Quantum Max Cut on a graph with 6 vertices and 8 edges, with weights

On 6 qubits, hᵢⱼ = (1 − SWAPᵢⱼ)/2 projects on a singlet. Bound the top eigenvalue λ of Σ w hᵢⱼ over the 8 edges:
w = 3 on 1–2, 5–6
w = 2 on 2–3, 2–4, 3–4, 4–6
w = 1 on 3–5, 4–5

Bounds are rounded outwards (lower ones down, upper ones up). Percentages come from the printed bounds, and the share of λ that the matching achieves is rounded down.

Any state's score bounds λ from below. A maximum cut, {1,3,6} | {2,4,5}, misses 2–4, 4–5, and scores 13/2 as a product state. Singlets on the matching 1–2, 3–4, 5–6 leave 1/4 on the other edges, and score 8 + 8/4 = 10.

From above, a star of d edges has Σh ≤ (d+1)/2, so the positive parts of 2⟨h⟩ − 1 form a fractional matching. Its dual, yᵢ + yⱼ ≥ w with y = 3 on {5}, 2 on {2,4} and 1 on {1} (0 elsewhere), gives λ ≤ (16 + 8)/2 = 12.

Squares of Hermitian operators are nonnegative, and expand by h² = h and {hᵢⱼ, hᵢₖ} = (hᵢⱼ + hᵢₖ − hⱼₖ)/2.
  (3 − 2(h₃₅ + h₅₆))² = 9 − 6(h₃₅ + h₅₆) − 2h₃₆, weight 1
  (3 − 2(h₂₃ + h₂₄ + h₃₄))² = 9 − 6(h₂₃ + h₂₄ + h₃₄), weight 2
  (3 − 2(h₄₅ + h₄₆ + h₅₆))² = 9 − 6(h₄₅ + h₄₆ + h₅₆), weight 2
The weighted sum is ≥ 0, with constant 9 + 2×9 + 2×9 = 45. Dropping non-edges, each coefficient of −h should reach 6w:
  1–2: 0, short by 18
  2–3: 2×6 = 12
  2–4: 2×6 = 12
  3–4: 2×6 = 12
  3–5: 6
  4–5: 2×6 = 12
  4–6: 2×6 = 12
  5–6: 6 + 2×6 = 18
Since h ≤ 1, λ ≤ (45 + 18)/6 = 10.5.

Diagonalization certifies 10.25580 ≤ λ ≤ 10.25581. Measured from the lower end, the stars are 17% off and these squares 2.4%. At level k of a hierarchy, a semidefinite program finds the best sum of squares of degree-k polynomials in Paulis or swaps:
  Pauli level 1 (15 moments): λ ≤ 12.1815, 19% off
  swap level 1 (60 moments): λ ≤ 10.25602, 0.0021% off
  Pauli level 2 (60 moments): λ ≤ 10.25581, <0.001% off
  swap level 2 (75 moments, 0.1 s): λ ≤ 10.25581, <0.001% off

Total spin 3 scores 0. For each lower total spin S, the top eigenvalue, and its bound from swap level 1 with ⟨hS²⟩ = S(S+1)⟨h⟩ imposed:
  S = 2, irrep [5,1], dimension 6 − 1 = 5: x/2 ≈ 5.029, where x⁴ − 23x³ + 178x² − 528x + 472 = 0; bound 5.030
  S = 1, irrep [4,2], dimension 15 − 6 = 9: 8.863; bound 8.884
  S = 0, irrep [3,3], dimension 20 − 15 = 5: 10.256; bound 10.256
Only S = 0 has a bound reaching λ.

By the printed squares alone, the matching achieves 10/10.5 ≥ 95.2% of λ.